A sum of squares for seven Pauli strings on four qubits

Each site has a spin ½ with Pauli matrices X, Y, Z, and a string is a product of these. Enclose the lowest eigenvalue E₀ of
  (a) H = −3X₁X₂ − 2Z₁X₂ + 3X₁Z₂ + 2X₂X₄ − Z₂X₄ − Z₃Z₄ + Z₁X₂Y₄
  (b) H = −X₁X₂ + Z₁X₂ + X₁Z₂ − X₂X₄ + Z₂X₄ − Z₃Z₄ − Z₁X₂Y₄

Bounds are rounded outwards (lower ones down, upper ones up). Unless stated otherwise, percentages come from the rounded numbers as printed.

(a) Giving each term its own lowest eigenvalue, E₀ ≥ −13. The aim is to write the energy as a constant plus squares A†A, whose means cannot be negative. In A†A, two strings with real coefficients leave a cross term only if they commute, and a relative factor i reverses that. Take
  A₁ = X₂X₄ + Z₂X₄ + iY₂ − Z₁X₄
    A₁†A₁ = 4 − 2Z₂X₄ − 2Z₁X₂ + 2X₂X₄ − 2Z₁Z₂
  A₂ = 3Z₁X₂ + 5Y₄ − 3iZ₃X₄ − 3iX₂Z₄
    A₂†A₂ = 52 + 30Z₁X₂Y₄ − 30Z₃Z₄ + 30X₂X₄
  A₃ = 9X₁ − 6X₂ + 6Z₂ + 2iY₁X₂ − 2iY₁Z₂
    A₃†A₃ = 161 − 108X₁X₂ + 108X₁Z₂ − 36Z₁X₂ + 36Z₁Z₂
Let W = 90A₁†A₁ + 6A₂†A₂ + 5A₃†A₃, and compare it with the energy term by term:
operator | coefficient in W | in 180H
X₁X₂ | 5·(−108) = −540 | −540
Z₁X₂ | 90·(−2) + 5·(−36) = −360 | −360
X₁Z₂ | 5·108 = 540 | 540
X₂X₄ | 90·2 + 6·30 = 360 | 360
Z₂X₄ | 90·(−2) = −180 | −180
Z₃Z₄ | 6·(−30) = −180 | −180
Z₁X₂Y₄ | 6·30 = 180 | 180
Z₁Z₂ | 90·(−2) + 5·36 = 0 | 0
1 | 90·4 + 6·52 + 5·161 = 1477 | 0
So 180H = W − 1477. As ⟨W⟩ ≥ 0, E₀ ≥ −1477/180 ≥ −8.2056.

For an upper bound, take these blocks side by side (unnormalized, with Z = 1 on ↑):
  7|↑↑↑⟩ + (1 − 3i)|↑↑↓⟩ + (4 + 2i)|↑↓↑⟩ + (−3 − 2i)|↑↓↓⟩ + (−4 + 2i)|↓↑↑⟩ + (−3 + 2i)|↓↑↓⟩ + (7 + i)|↓↓↑⟩ − 3i|↓↓↓⟩ on sites 1, 2 and 4, with ⟨Z₄⟩ = 47/92, ⟨X₁X₂⟩ = 51/92, ⟨X₁Z₂⟩ = −73/92, ⟨Z₁X₂⟩ = 63/92, ⟨X₂X₄⟩ = −12/23, ⟨Z₂X₄⟩ = 21/46, ⟨Z₁X₂Y₄⟩ = −57/92
  |↑⟩ on site 3, with ⟨Z₃⟩ = 1
A term's mean is the product of its parts' means in the blocks. This gives ⟨H⟩ = −3·(51/92) − 2·(63/92) + 3·(−73/92) + 2·(−12/23) − 21/46 − 47/92 − 57/92 = −185/23 ≤ −8.0434.

Hence −8.2056 ≤ E₀ ≤ −8.0434, a gap of 2.0% of the trial energy's depth below the spectrum's mean (at 0). Numerically (uncertified) E₀ ≈ −8.0781, so the lower bound has 79% of the slack. Of the unrounded lower bound's slack in the ground state, in shares rounded to add up, the squares in turn hold 36%, 48%, 16%.

(b) Term by term, E₀ ≥ −7. Take
  A₁ = 2 − 12X₂X₄ + 4Z₁X₂Y₄ + 3iY₂ + 2iZ₃X₄ + 7iZ₁Z₄ + iZ₂Z₄ − 5iX₂Z₃Y₄ − 2Z₁X₄
    A₁†A₁ = 256 − 104X₂X₄ − 152Z₁X₂Y₄ − 8Z₁X₄ + 72Z₂X₄ − 120Z₃Z₄ + 48Z₁X₂ − 28Z₁Z₂Y₄ − 4Z₁X₂Z₃Z₄ + 2Y₂Z₃X₄ + 42Z₁Y₂Z₄ + 14Z₁Z₂ − 28Y₄
  A₂ = 4Z₁X₂ + X₂X₄ − 4Z₂X₄ − 5iZ₂Z₄ − 3iZ₂Z₃Y₄
    A₂†A₂ = 67 + 8Z₁X₄ − 40Z₁Y₂Z₄ − 24Z₁Y₂Z₃Y₄ + 40Y₄ − 24Z₃Z₄
  A₃ = 2X₂ − 3Z₂ − 3X₄ − 2iZ₁Y₂ − iZ₃Y₄
    A₃†A₃ = 27 − 12X₂X₄ + 8Z₁Z₂ + 18Z₂X₄ + 12Z₁X₂ − 6Z₃Z₄ + 4Z₁Y₂Z₃Y₄
  A₄ = 5X₂ + 5Z₂ − 6iX₁Y₂ + 2iZ₁Y₂ − iZ₁Y₂Y₄
    A₄†A₄ = 91 + 60X₁Z₂ − 20Z₁Z₂ + 10Z₁Z₂Y₄ − 60X₁X₂ + 20Z₁X₂ − 10Z₁X₂Y₄ − 4Y₄
Let W = A₁†A₁ + A₂†A₂ + 6A₃†A₃ + 3A₄†A₄:
operator | in W | in 180H
X₁X₂ | 3·(−60) = −180 | −180
Z₁X₂ | 48 + 6·12 + 3·20 = 180 | 180
X₁Z₂ | 3·60 = 180 | 180
X₂X₄ | −104 + 6·(−12) = −176 | −180
Z₂X₄ | 72 + 6·18 = 180 | 180
Z₃Z₄ | −120 − 24 + 6·(−6) = −180 | −180
Z₁X₂Y₄ | −152 + 3·(−10) = −182 | −180
Z₁X₄ | −8 + 8 = 0 | 0
Z₁Z₂Y₄ | −28 + 3·10 = 2 | 0
Z₁X₂Z₃Z₄ | −4 | 0
Y₂Z₃X₄ | 2 | 0
Z₁Y₂Z₄ | 42 − 40 = 2 | 0
Z₁Z₂ | 14 + 6·8 + 3·(−20) = 2 | 0
Y₄ | −28 + 40 + 3·(−4) = 0 | 0
Z₁Y₂Z₃Y₄ | −24 + 6·4 = 0 | 0
1 | 256 + 67 + 6·27 + 3·91 = 758 | 0
So 180H = W − 758 − 4X₂X₄ + 2Z₁X₂Y₄ − 2Z₁Z₂Y₄ + 4Z₁X₂Z₃Z₄ − 2Y₂Z₃X₄ − 2Z₁Y₂Z₄ − 2Z₁Z₂. As ⟨W⟩ ≥ 0 and no string's mean exceeds 1 in size, E₀ ≥ (−758 − 4 − 2 − 2 − 4 − 2 − 2 − 2)/180 = −194/45 ≥ −4.3112.

For an upper bound, take these blocks side by side:
  (5 + 2i)|↑↑↑⟩ + (−3 − 2i)|↑↑↓⟩ + (−7 + 2i)|↑↓↑⟩ + 3i|↑↓↓⟩ − 7|↓↑↑⟩ + (1 + 3i)|↓↑↓⟩ + (−4 + 3i)|↓↓↑⟩ + (−3 + 3i)|↓↓↓⟩ on sites 1, 2 and 4, with ⟨Z₄⟩ = 53/103, ⟨X₁X₂⟩ = 47/103, ⟨X₁Z₂⟩ = −87/103, ⟨Z₁X₂⟩ = −71/103, ⟨X₂X₄⟩ = 49/103, ⟨Z₂X₄⟩ = −53/103, ⟨Z₁X₂Y₄⟩ = 71/103
  |↑⟩ on site 3, with ⟨Z₃⟩ = 1
This gives ⟨H⟩ = −47/103 − 71/103 − 87/103 − 49/103 − 53/103 − 53/103 − 71/103 = −431/103 ≤ −4.1844.

Hence −4.3112 ≤ E₀ ≤ −4.1844, a gap of 3.0% of the trial energy's depth below the spectrum's mean (at 0). Numerically E₀ ≈ −4.2093, so the lower bound has 80% of the slack. The squares hold 5%, 6%, 5%, 7%, and the leftover terms 77%.